How low can the lattice energy of rigid-ion Ge₂N₂O be, over all crystal structures?

Ions are modelled as classical hard spheres with central point charges: Ge⁴⁺ of radius 0.5 Å, N³⁻ of radius 1.45 Å and O²⁻ of radius 1.4 Å. Two ions that don't overlap have the energy Z_i Z_j/r, with r in Å, so the unit is e²/(4πε₀ Å), about 14.4 eV. The radii only define a model, which needn't reproduce a real compound. Bound E₀, the infimum of the Ewald energy per formula unit over all periodic arrangements with the composition Ge₂N₂O, at any density and with any cell.

Bounds are rounded outwards (lower ones down, upper ones up). Gaps come from the printed bounds.

Onsager spreads each charge over its ion's surface. By Newton's theorem no pair energy changes, and the total with the self-energies Z²/(2R) is a nonnegative field energy. So E₀ ≥ −(32/0.5 + 18/1.45 + 4/1.4)/2 ≈ −(64 + 12.4138 + 2.8571)/2 ≥ −39.7. Shells of like sign may overlap, since that only lowers their repulsion. So the cations' shells can grow by δ if the anions' shrink by δ. The best δ solves 32/(0.5 + δ)² = 18/(1.45 − δ)² + 4/(1.4 − δ)², and δ = 0.56 gives E₀ ≥ −(32/1.06 + 18/0.89 + 4/0.84)/2 ≈ −(30.1887 + 20.2247 + 4.7619)/2 ≥ −27.59.

The contact distances are Ge–Ge 1, Ge–N 1.95, Ge–O 1.9, N–N 2.9, N–O 2.85, O–O 2.8, and the radius ratios are 0.34 and 0.36. Each structure type (or its antitype) below has its free parameters tuned within a range and is shrunk until ions touch. Only the nearest shells are listed.
type | N around Ge | O around Ge | touching, to 0.5% | volume (Å³) | E, at most
La₂O₂S (c/a = 1.95) | 3 at 1.95, 1 at 2.59 | 3 at 2.57, 3 at 4.18 | Ge–N, N–N, N–O | 60.7 | −21.36
The first is P-3m1 with a = 3.304 and c/a = 1.945, Ge at (1/3, 2/3, 0.267), N at (1/3, 2/3, 0.67), O at (0, 0, 0).
The La₂O₂S type lies 6.23 above the better smearing bound. No shells overlap in it, so all of that is field energy.

More generally, replace each pair energy by a smooth h_ij(r) that is no larger beyond contact. If the matrix of Fourier transforms ĥ_ij(k) is positive semidefinite, the sum of h over all pairs and self-pairs is a sum of squares over k, so E₀ ≥ −[2h_GeGe(0) + 2h_NN(0) + h_OO(0)]/2. A semidefinite program takes h_ij as a Gaussian-smoothed pair energy plus a polynomial in r² times a Gaussian, and interval arithmetic verifies it. Its dual is the relaxed optimum, a set of neighbour shells (uncertified, and counted only above 0.02 neighbours) that no crystal need have. Gaps are relative to the best lattice energy found.
method | N touching Ge | O touching Ge | h_GeGe(0), h_NN(0), h_OO(0) | lower bound | gap | seconds (per Gaussian width)
ionic radii | – | – | 32.000, 6.207, 2.857 | −39.7 | 86% | –
shifted radii | – | – | 15.094, 10.112, 4.762 | −27.59 | 29% | –
degree 3 | 4.62 | 1.56 | 11.310, 10.167, 4.779 | −23.87 | 12% | 0.4
degree 7 | 4.11 | 1.41 | 11.038, 9.851, 4.634 | −23.21 | 8.7% | 0.7
degree 15 | 4.05 | 1.39 | 11.071, 9.779, 4.599 | −23.15 | 8.4% | 1.4
degree 23 | 4.05 | 1.39 | 11.072, 9.777, 4.598 | −23.15 | 8.4% | 2.3
So −23.15 ≤ E₀ ≤ −21.36.

nearest shells | relaxed optimum | La₂O₂S type
Ge around Ge | 11.7 at 3.24, 2.57 at 3.93 | 6 at 3.30, 3 at 3.55
N around Ge | 4.05 at 1.95, 10.7 at 3.66 | 3 at 1.95, 1 at 2.59
O around Ge | 1.39 at 1.90, 3.77 at 3.60 | 3 at 2.57, 3 at 4.18
N around N | 9.63 at 2.90, 8.17 at 4.34 | 3 at 2.90, 6 at 3.30
O around N | 4.48 at 2.85, 1.92 at 4.28 | 3 at 2.85, 3 at 4.36
O around O | 3.97 at 4.23, 6.79 at 5.17 | 6 at 3.30, 6 at 5.72
Without the hard cores between like charges, the bound falls to −24.64, and the optimum has N–N pairs at 2.34 and N–O pairs at 2.27.